Exactly solvable pieces for the spin-1/2 Heisenberg model on the kagome lattice with fully connected hexagons, J = (1, −1/2, 2/3)

Spins 1/2 sit on the infinite kagome lattice with fully connected hexagons. Its 2D cell has three sites (A1 to A3), and A2(0,−1) is A2 shifted by (0,−1) cells. Each cell's 15 bonds form three symmetry classes:
class 1, J₁ = 1: A1–A2, A1–A2(0,−1), A1–A3, A1–A3(1,−1), A2–A3, A2–A3(1,0) (making a connected net)
class 2, J₂ = −1/2: A1–A2(−1,0), A1–A2(1,−1), A1–A3(1,0), A1–A3(0,−1), A2–A3(0,1), A2–A3(1,−1) (second neighbours, making separate nets)
class 3, J₃ = 2/3: A1–A1(1,0), A2–A2(1,−1), A3–A3(0,1) (diameters of the hexagons, making chains)
H = Σ J Sᵢ·Sⱼ counts each bond once, with ħ = 1. Bound the ground-state energy per site, e.

Decimal bounds are rounded outwards (lower ones down, upper ones up). Gaps and percentages come from the printed numbers.

Let cₖ be the mean of ⟨S·S⟩ over class k. The classes have 2, 2 and 1 bonds per site, so e = 2c₁ − c₂ + (2/3)c₃. An operator inequality on a small piece, averaged over its symmetry copies, constrains c₁, c₂ and c₃ in any state. Minimizing e under such constraints gives a lower bound. A piece's sites are numbered as listed, and a sum of spins shares its letter with its quantum number.

Single bonds allow −3/4 ≤ c₁, c₂, c₃ ≤ 1/4, so e ≥ −9/4, with the optimum c = (−3/4, 1/4, −3/4).

Stars.
(a) On the four-arm star {A1, A2, A3, A2(0,−1), A3(1,−1)}, K = S₂+S₃+S₄+S₅ and T = S₁+K give S₁·K = (1/2)T(T+1) − (1/2)K(K+1) − 3/8, with minimum −3/2 at (K, T) = (2, 3/2) (next −1 at (1, 1/2), then 0 at (0, 1/2)). Its four bonds of class 1 give 4c₁ ≥ −3/2, which the last optimum's −3 violates.
(b) On the six-arm star {A1, A2, A3, A1(1,0), A1(−1,0), A2(0,−1), A3(1,−1)}, K = S₂+…+S₇ and T = S₁+K give S₁·K = (1/2)T(T+1) − (1/2)K(K+1) − 3/8, with minimum −2 at (K, T) = (3, 5/2) (next −3/2 at (2, 3/2), then −1 at (1, 1/2)). Its bonds 1–2, 1–3, 1–6, 1–7 (class 1) and 1–4, 1–5 (class 3) give 4c₁ + 2c₃ ≥ −2, which the last optimum's −9/2 violates.
By c₂ ≤ 1/4, (a) and (b), e = (−c₂) + (1/6)(4c₁) + (1/3)(4c₁ + 2c₃) ≥ −1/4 − 1/4 − 2/3 = −7/6, now at c = (−3/8, 1/4, −1/4).

Simplices.
(c) On the triangle {A1, A2, A3}, T = S₁+S₂+S₃ gives S₁·S₂ + S₁·S₃ + S₂·S₃ = (1/2)T(T+1) − 9/8, with minimum −3/4 at T = 1/2 (next 3/4 at 3/2). Its three bonds of class 1 give 3c₁ ≥ −3/4, which the last optimum's −9/8 violates.
By c₂ ≤ 1/4, (b) and (c), e = (−c₂) + (1/3)(4c₁ + 2c₃) + (2/9)(3c₁) ≥ −1/4 − 2/3 − 1/6 = −13/12, now at c = (−1/4, 1/4, −1/2).

Complete multipartite pieces.
(d) On the complete bipartite graph of 2 + 3 sites {A1, A2(−1,0), A3, A1(−1,0), A2(0,−1)}, K = S₁+S₂, L = S₃+S₄+S₅ and T = K+L give K·L = (1/2)T(T+1) − (1/2)L(L+1) − (1/2)K(K+1), with minimum −5/2 at (K, L, T) = (1, 3/2, 1/2) (next −1 at (1, 1/2, 1/2) and (1, 3/2, 3/2)). Its bonds 1–3, 1–5, 2–3, 2–4 (class 1) and 1–4, 2–5 (class 3) give 4c₁ + 2c₃ ≥ −5/2, which the last optimum's −2 satisfies.
They gain nothing, as c = (−1/4, 1/4, −1/2) still satisfies all 21 inequalities kept for these pieces. The others aren't listed here.

Pieces with weighted inner bonds.
(e) On the 7-site piece {A1, A1(1,0), A1(−1,0), A2, A3, A2(0,−1), A3(1,−1)}, K = S₄+S₅, L = S₆+S₇, M = S₂+S₃+K+L and T = S₁+M give 2S₁·M + S₆·S₇ + S₄·S₅ = T(T+1) − M(M+1) + (1/2)L(L+1) + (1/2)K(K+1) − 9/4, with minimum −7/2 at (K, L, M, T) = (0, 0, 1, 1/2), (0, 1, 2, 3/2) and (1, 1, 3, 5/2) (next −5/2 at (0, 1, 1, 1/2) and (1, 1, 2, 3/2)), up to swapping like groups of sites. Its bonds 1–4, 1–5, 1–6, 1–7, 4–5, 6–7 (class 1) and 1–2, 1–3 (class 3), counted with their weights, give 10c₁ + 4c₃ ≥ −7/2, which the last optimum's −9/2 violates.
By c₂ ≤ 1/4, (c) and (e), e = (−c₂) + (1/9)(3c₁) + (1/6)(10c₁ + 4c₃) ≥ −1/4 − 1/12 − 7/12 = −11/12, now at c = (−1/4, 1/4, −1/4).

Trial states give upper bounds.
Point the spins in a plane, with A1 at 0°, A2 at 120°, A3 at 240°, and turn them by 120° and 240° per cell along the two axes. Then c₁ = (1/4)cos 120°, c₂ = (1/4)cos 0° and c₃ = (1/4)cos 120°, so e ≤ −7/12 < −0.5833.
Put A3 down and A1 and A2 up, reversing with each step along the second axis. Then 4 of 6, 2 of 6 and 2 of 3 bonds are antiparallel, so c = (−1/12, 1/12, −1/12) and e ≤ −11/36 < −0.3055.
On each antiparallel bond of class 1 or 3, with i up and j down, now apply exp(−2iθ SˣᵢSʸⱼ), and write s = sin θ, u = cos θ. These gates commute, and a partner of spin S shortens a site's mean spin by u^(2S). Summing 2S over a site's partners gives m = 2 (A1) and 5 (A2, A3). With g = uᵐ⁻¹, a gated bond's ⟨S·S⟩ is multiplied by gᵢgⱼ + s(gᵢ + gⱼ), and any other's by u^(2S) for each partner that its ends don't share:
  c₁ = −(1/12)u⁸ − (1/12)su − (1/4)su⁴
  c₂ = (1/12)u³ + (1/24)u⁴ + (1/24)u⁶ − (1/12)u⁷
  c₃ = (1/12)u⁴ − (1/6)u⁸ − (1/3)su⁴
At s = 0.31, c ≈ (−0.14351, 0.07792, −0.12760) and e ≤ −0.4500.

Each row keeps the pieces above it, except in the last column. Gaps run from the exact fractions above to the −7/12 of the coplanar state, relative to its magnitude.
pieces added | inequalities kept for these pieces (the strongest for each left side) | e ≥ | gap | e ≥ from these and single bonds
single bonds | 6 | −2.2500 | 286% | −2.2500
stars | 21 | −1.1667 | 100% | −1.1667
simplices | 7 | −1.0834 | 86% | −1.2500
complete multipartite pieces | 21 | −1.0834 | 86% | −1.3612
pieces with weighted inner bonds | 378 | −0.9167 | 57% | −0.9167
The last column also rests on:
  6c₁ + 2c₂ ≥ −2, from equal weights on the square pyramid {A1, A2, A2(0,−1), A3, A3(1,−1)}
  6c₁ ≥ −3/2, from weights 1 (1–2, 1–3, 1–4, 1–5, 2–3, 4–5) on the bow tie {A1, A2, A3, A2(0,−1), A3(1,−1)}
  for simplices, e = (−c₂) + (2/3)c₃ + (2/3)(3c₁) ≥ −1/4 − 1/2 − 1/2 = −5/4
  for complete multipartite pieces, e = (11/9)(−c₂) + (1/3)(4c₁ + 2c₃) + (1/9)(6c₁ + 2c₂) ≥ −11/36 − 5/6 − 2/9 = −49/36
  for pieces with weighted inner bonds, e = (−c₂) + (1/18)(6c₁) + (1/6)(10c₁ + 4c₃) ≥ −1/4 − 1/12 − 7/12 = −11/12
Of the inequalities kept in all rows together, 420 aren't printed above, as no bound in the table needs them.

So −0.9167 ≤ e ≤ −0.5833. The coplanar state, with c = (−1/8, 1/4, −1/8), leaves slack 0 in c₂ ≤ 1/4, 3/8 in (c) and 7/4 in (e). Multiplied by 1, 1/9 and 1/6, that is 0%, 12.5% and 87.5% of the gap of 1/3. With e ≤ −7/12, single bonds and the lettered inequalities force −0.250 ≤ c₁ ≤ 0.084; c₂ ≥ −0.084.

Varying J₃ alone also uses:
  2c₃ ≥ −1, from equal weights on the two-arm star {A1, A1(1,0), A1(−1,0)}
The bound is then a broken line:
J₃ | optimal c | e ≥
0 to 4/5 | (−1/4, 1/4, −1/4) | −3/4 − (1/4)J₃
4/5 to 2 | (−3/20, 1/4, −1/2) | −11/20 − (1/2)J₃